The ground-state spin of spins 1 on a sawtooth chain of 5 triangles

All 11 sites have spin s = 1. H = Σ J Sᵢ·Sⱼ over 15 bonds:
J = 3 on 2–3, 5–6, 6–7, 9–10
J = 1 on 1–2, 1–3, 3–4, 3–5, 4–5, 5–7, 7–8, 7–9, 8–9, 9–11, 10–11
Without diagonalizing, which total spin from 0 to 11 has the least energy E(S)? M is the total Sᶻ.

Bounds are rounded outwards (lower ones down, upper ones up). Differences and the percentage come from the printed bounds.

Lieb–Mattis fails on the loop 1–2–3–1, with its 3 antiferromagnetic bonds. A best collinear state turns 3, 6, 9 down and frustrates 1–2, 4–5, 5–7, 7–8, 10–11, for an energy −23 + 2×5 = −13 and |M| = 5. Others tie with it at |M| = 1 and 3.

S(A) sums the spins on the sites A, and a ⊗ b → c gives the sizes of two spins and of their sum. In a coupled state Sᵢ acts as gᵢS(A) (projection theorem), with g = 1 at first. Joining A to B adds the energy K times the product S(A)·S(B), where K = Σ J gᵢgⱼ over the bonds between them:
  Align S(4,8) to 2: g = 1/2.
  Align S(5,7) to 2: g = 1/2, inner bonds 1×1 = 1.
  S(5,7) with S₆, 2 ⊗ 1 → 1: product (2 − 6 − 2)/2 = −3, K = 2×3×(1/2) = 3, energy −9; g scales by (6 − 3)/2 = 3/2 and −1/2.
  S(4,8) with S(5,6,7), 2 ⊗ 1 → 1: product (2 − 6 − 2)/2 = −3, K = 2×1×(1/2)×(3/4) = 0.75, energy −2.25; g scales by (6 − 3)/2 = 3/2 and −1/2.
  S₂ with S₃, 1 ⊗ 1 → 0: product (0 − 2 − 2)/2 = −2, K = 3, energy −6.
  S₁ with S(4…8), 1 ⊗ 1 → 1: product (2 − 2 − 2)/2 = −1, K = 0, energy 0; g scales by 1/2 and 1/2.
  S(1,4…8) with S₁₁, 1 ⊗ 1 → 0: product (0 − 2 − 2)/2 = −2, K = 0, energy 0.
  S₉ with S₁₀, 1 ⊗ 1 → 0: product (0 − 2 − 2)/2 = −2, K = 3, energy −6.
So min E ≤ 1 − 9 − 2.25 − 2×6 = −22.25, with S = 0. A matrix-product state certifies E(1) ≤ −23.198. Any sector with a lower bound above that is out.

Split H − 5M into solvable pieces, whose minima add up to a lower bound. M′ is a piece's own M:
  2 S₂·S₃ − 2M′ is least at 1 ⊗ 1 → 0: 2×(−2) − 2×0 = −4; likewise S₉·S₁₀
  S₅·S₆ − M′ is least at 1 ⊗ 1 → 0: −2 − 1×0 = −2; likewise S₆·S₇
  S₆·S(5,7) − 2M′ is least at 1 ⊗ 2 → 1: −3 − 2×1 = −5
  0.5 S(1,2,3)² − 2M′ is least at spin 1: 0.5×2 − 2×1 = −1; likewise S(9,10,11)²
  0.5 S(3,4,5)² − M′ is least at spin 0: 0.5×0 − 1×0 = 0; likewise S(7,8,9)²
  0.5 S(5,6,7)² − M′ is least at spin 0: 0.5×0 − 1×0 = 0
Bonds in several pieces get their full J: 2 + 1 = 3 on 2–3; 3×1 = 3 on 5–6 (and bonds equivalent by symmetry). The pieces' fields total 2 on 1, 11; 2×2 = 4 on 2, 10; 2×2 + 1 = 5 on 3, 9; 1 on 4, 8; 2 + 3×1 = 5 on 5, 6, 7. The field missing on single spins costs at most 2×3×1 + 2×1×1 + 2×4×1 = 16. Subtract the squares' s(s+1) terms, 15. The sum is −2×4 − 2×2 − 5 − 2×1 − 16 − 15 = −50, so at M = S, E(S) ≥ −50 + 5S. That reaches −23.198 at S ≈ 5.36, and excludes S ≥ 6.

A moment bound minimizes ⟨H⟩ requiring only ⟨O†O⟩ ≥ 0 for spin polynomials O of a given degree (at degree 3, scalars and vectors on connected sites), and that S² acts as S(S+1) in the moments used. Optimality adds two facts about a sector's lowest state: ⟨[H, Sᵢ·Sⱼ×Sₖ]⟩ = 0, and ⟨[O, [H, O]]⟩ ≥ 0 for O = Σ c Sᵢ·Sⱼ. Certified bounds on E(S) (costs are for S = 1), with a dash where one wasn't run:
S | multiplets | degree 1 (30 moments, <0.1 s) ≥ | degree 2 (820, 0.8 s) ≥ | + optimality (820, 1 s) ≥ | + degree 3 (2389, 7 s) ≥ | trial ≤
0 | 1585 | −28.667 | −23.607 | −23.548 | −23.243 | −23.187
1 | 4213 | −28.667 | −23.623 | −23.565 | −23.249 | −23.198
2 | 5500 | −28.667 | −23.605 | −23.543 | −23.179 | −23.092
3 | 5313 | −28.667 | −23.308 | −23.243 | −23.019 | –
4 | 4125 | −28.603 | −22.321 | – | – | –
5 | 2640 | −28.149 | −20.714 | – | – | –
The spins not listed are already excluded.

Degree 1 removes none; degree 2 removes S = 4 and 5; optimality removes none; degree 3 removes S = 2 and 3. E(1) is enclosed to 0.051 (0.22% of 23.198). The bounds don't decide between S = 0 and 1. The trial energy for S = 0 is 0.011 above that for 1, and E(0) is enclosed to 0.056.

Uncertified mean ⟨Sᶻᵢ⟩ at M = S = 1 in the last relaxation (trial state in brackets): 0.67 (0.70) on {1,11}, −0.07 (−0.07) on {2,10}, 0.01 (0.02) on {3,9}, −0.18 (−0.23) on {4,8}, 0.10 (0.13) on {5,7}, −0.09 (−0.11) on {6}. Over all sites they add up to M, apart from rounding.